An infinite triangular strip of O, with a cell of 2.6 bohr and model ions

The chain runs along x with period a = 2.6 bohr, and each cell holds O at (0, 1.1, 0), (1/2, −1.1, 0), given as (x/a, y, z) with y and z in bohr. The atoms are clamped model ions, with Z = 6, r_c = 0.55 for O. They repel as point charges, and attract an electron by −Z[erf(2r/r_c + 2) + erf(2r/r_c − 2)]/2r. Electrons, N = 12 per cell, move in all of three-dimensional space with kinetic energy p²/2 and repulsion 1/r (atomic units). Bound the ground-state energy per cell, e, in the limit of long periodic supercells. Then do the same for a second geometry (square tube), with N = 24. That chain runs along x with period a = 2.6 bohr, and each cell holds O at ±(0, 1.3, 1.3), ±(0, 1.3, −1.3), given as (x/a, y, z) with y and z in bohr.

Bounds are rounded outwards (lower ones down, upper ones up). Gaps, percentages and bounds on energy differences come from the printed numbers.

From below. Replace the repulsion by erf(r/s)/r with s = 0.95, which is smaller and has a positive Fourier transform. Its energy then lies above its tangent at any reference charge (Onsager). Neutralize each ion by Gaussian clouds ∝ exp(−r²/w²), with the charges 4.7 (w = 1.1) + 1.3 (w = 2.4). The electrons become independent, and a cloud of charge q adds q erf(r/√(w² + s²))/r to its ion's potential, which makes it short-ranged:

r | 0.3 | 0.6 | 1 | 2 | 3
O | 2.2 | −2.0 | −2.3 | −0.30 | −0.049

The constants per cell are −N/(s√π) = −7.127 for the electrons' self-energy, −19.130 for the clouds', and 6.292 from the leftover repulsions Σqq′ erfc(d/√(w² + w′² + s²))/d between sites at distance d. They come from these pairs, at unrounded d:

pair | d | number per cell | energy
O–O | 2.555 | 2 | 3.115
O–O | 2.600 | 2 | 2.914
O–O | 4.478 | 2 | 0.191
O–O | 5.200 | 2 | 0.066
O–O | 6.862 | 2 | 0.005
others | – | – | 0.001

Neumann walls can only lower the levels, so cut space at a centred tube of cross-section 10 × 8. Outside it the potential exceeds −0.033, and electrons that find no lower level are placed at that floor. Each screened ion's potential is negative from the walls on, so adding its mirror images lowers the potential inside and makes it periodic. Those bands are certified with 2482 cosine and plane waves, where a Schur complement for the others costs 0.0042, and on 28 k-points, where concavity in k costs 0.011. With both allowances they sum to at least −8.500, and the occupied ones, with all but the farthest waves' part of that complement, are:

band | parity | near k = 0 | sampled range | electrons | energy
1 | even in z | −1.952 | −1.952 to −1.280 | 2 | −3.423
2 | even in z | −1.281 | −1.281 to −0.889 | 2 | −2.241
3 | even in z | −0.609 | −0.809 to −0.403 | 2 | −1.200
4 | odd in z | −0.716 | −0.716 to −0.054 | 2 | −0.955
5 | even in z | −0.048 | −0.510 to 0.017 | 1.57 | −0.410
6 | odd in z | −0.240 | −0.240 to 0.172 | 1.14 | −0.188
7 | even in z | −0.026 | −0.147 to 0.160 | 0.43 | −0.043
The floor takes the other 0.86 of the 12 electrons, with energy −0.028. The energies total −8.488. Concavity, the farthest waves and rounding take off another 0.012.

From above. Take Bloch orbitals that vanish on the walls (2196 waves, periodic parts frozen around each of 10 k-points). Confining the electric field to the tube can only raise its energy (Thomson), which bounds the electrostatics by an Ewald sum over mirror images, whose cores only repel. The freezing damps exchange at separation r by no more than a factor 1 − (r/14)², and what lies beyond is negative and dropped.

trial state | kinetic | ions and Hartree ≤ | exchange ≤ | e ≤ | time
unpolarized | 14.083 | −31.139 | −5.412 | −22.46 | 7 s

The lower bound depends on the clouds as follows, each with its own s. The sums list the three constants in the order above, and gaps are relative to the trial state's exchange energy.

clouds | s | constants + bands | e ≥ | gap to −22.46, over 5.412 | time
points (w = 0) | 1.6 | −4.231 − 25.389 + 1.272 − 6.146 | −34.50 | 222% | 5 s
6 (w = 1.4) | 0.95 | −7.127 − 18.498 + 5.492 − 8.372 | −28.51 | 112% | 5 s
4.7 (w = 1.1) + 1.3 (w = 2.4) | 0.95 | −7.127 − 19.130 + 6.292 − 8.500 | −28.47 | 111% | 5 s

At fixed clouds, s trades two losses, measured here in the best trial state: the dropped repulsion erfc(r/s)/r, mirror images included, and the energy of the density's fluctuations about its mean.

s | dropped repulsion | fluctuations | constants + bands | e ≥
0.43 | 0.479 | 10.7 | −15.745 − 21.156 + 5.053 − 3.655 | −35.51
0.66 | 1.19 | 5.67 | −10.258 − 20.369 + 5.471 − 5.133 | −30.29
0.95 | 2.60 | 3.09 | −7.127 − 19.130 + 6.292 − 8.500 | −28.47
1.2 | 4.25 | 2.04 | −5.642 − 17.971 + 7.275 − 12.979 | −29.32
1.4 | 5.81 | 1.54 | −4.836 − 17.044 + 8.242 − 17.199 | −30.84

The walls can also be moved in. The spreads are the electrons' uncertified rms y and z.

tube | potential outside ≥ | e ≥ (Neumann) | spread | e ≤ (Dirichlet) | spread
7 × 5 | −0.38 | −29.84 | some at the floor | −21.75 | 1.38, 0.859
8 × 6 | −0.17 | −28.85 | some at the floor | −22.22 | 1.45, 0.900
10 × 8 | −0.033 | −28.47 | some at the floor | −22.46 | 1.48, 0.991

So −28.47 ≤ e ≤ −22.46, a gap of 0.501 per electron. Per cell it is 111% of the trial exchange energy and 27% of the upper bound's size. Narrowing the tube to 7 × 5 costs 1.37 below and 0.71 above, and there the proved floor outside, which is not sharp, limits the Fermi level. At s = 0.95 the two losses make up 43.3% and 51.4% of the gap, and the band sum's allowances 0.3%, which leaves 5.0% for the rest.

The second chain. With s = 0.91 and the clouds 3.2 (w = 1.1) + 2.8 (w = 1.8), the pair terms include 11.53 from 8 O–O at 2.600, 2.42 from 10 O–O at 3.677, 0.22 from 4 O–O at 4.503, 0.06 from 4 O–O at 5.200 and 0.03 from 8 O–O at 5.814. In a tube of 11 × 11, the floor outside is −0.0061 and the bands fill to that floor:

band | parity | near k = 0 | sampled range | electrons | energy
1 | even in y, even in z | −2.125 | −2.125 to −1.531 | 2 | −3.795
2 | even in y, odd in z | −1.730 | −1.730 to −1.097 | 2 | −2.992
3 | odd in y, even in z | −1.730 | −1.730 to −1.097 | 2 | −2.992
4 | odd in y, odd in z | −1.303 | −1.303 to −0.642 | 2 | −2.130
5 | even in y, even in z | −0.965 | −1.260 to −0.756 | 2 | −1.893
6 | even in y, odd in z | −0.598 | −0.922 to −0.416 | 2 | −1.176
7 | odd in y, even in z | −0.598 | −0.922 to −0.416 | 2 | −1.176
8 | even in y, even in z | −0.912 | −0.912 to −0.426 | 2 | −1.444
9 | even in y, even in z | 0.007 | −0.588 to 0.041 | 1.43 | −0.566
10 | odd in y, odd in z | −0.051 | −0.525 to 0.122 | 1.29 | −0.233
11 | even in y, odd in z | −0.287 | −0.287 to −0.009 | 2 | −0.376
12 | odd in y, even in z | −0.287 | −0.287 to −0.009 | 2 | −0.376
13 | even in y, odd in z | 0.087 | −0.065 to 0.313 | 0.28 | −0.012
14 | odd in y, even in z | 0.087 | −0.065 to 0.313 | 0.29 | −0.012
15 | even in y, even in z | 0.089 | −0.020 to 0.341 | 0.14 | −0.003
The floor takes the other 0.57 of the 24 electrons, with energy −0.003. The energies total −19.179. Concavity, the farthest waves and rounding take off another 0.031.

trial state | kinetic | ions and Hartree ≤ | exchange ≤ | e ≤ | time
unpolarized | 29.66 | −63.05 | −11.26 | −44.6 | 23 s

clouds | s | constants + bands | e ≥ | gap to −44.6, over 11.26 | time
points (w = 0) | 1.6 | −8.46 − 50.78 + 2.50 − 12.99 | −69.8 | 224% | 4 s
6 (w = 1.4) | 0.92 | −14.72 − 37.21 + 12.04 − 16.99 | −56.9 | 109% | 4 s
3.2 (w = 1.1) + 2.8 (w = 1.8) | 0.91 | −14.88 − 36.97 + 14.27 − 19.21 | −56.8 | 108% | 4 s

s | dropped repulsion | fluctuations | constants + bands | e ≥
0.41 | 0.938 | 22.6 | −33.03 − 40.05 + 11.14 − 8.78 | −70.8
0.64 | 2.43 | 11.6 | −21.16 − 38.82 + 12.26 − 12.20 | −60.0
0.91 | 5.25 | 6.41 | −14.88 − 36.97 + 14.27 − 19.21 | −56.8
1.1 | 7.94 | 4.56 | −12.31 − 35.51 + 16.17 − 26.42 | −58.1
1.4 | 13.3 | 2.91 | −9.67 − 33.11 + 20.02 − 40.35 | −63.2

tube | potential outside ≥ | e ≥ (Neumann) | spread | e ≤ (Dirichlet) | spread
8 × 8 | −0.19 | −57.6 | some at the floor | −43.8 | 1.58, 1.58
9 × 9 | −0.064 | −57.0 | some at the floor | −44.3 | 1.62, 1.62
11 × 11 | −0.0061 | −56.8 | some at the floor | −44.6 | 1.66, 1.63

So −56.8 ≤ e ≤ −44.6, a gap of 0.508 per electron. Per atom (2 in the first cell and 4 in the second), the second energy minus the first lies between −3.0 and 3.1, though the upper bounds alone differ by 0.08.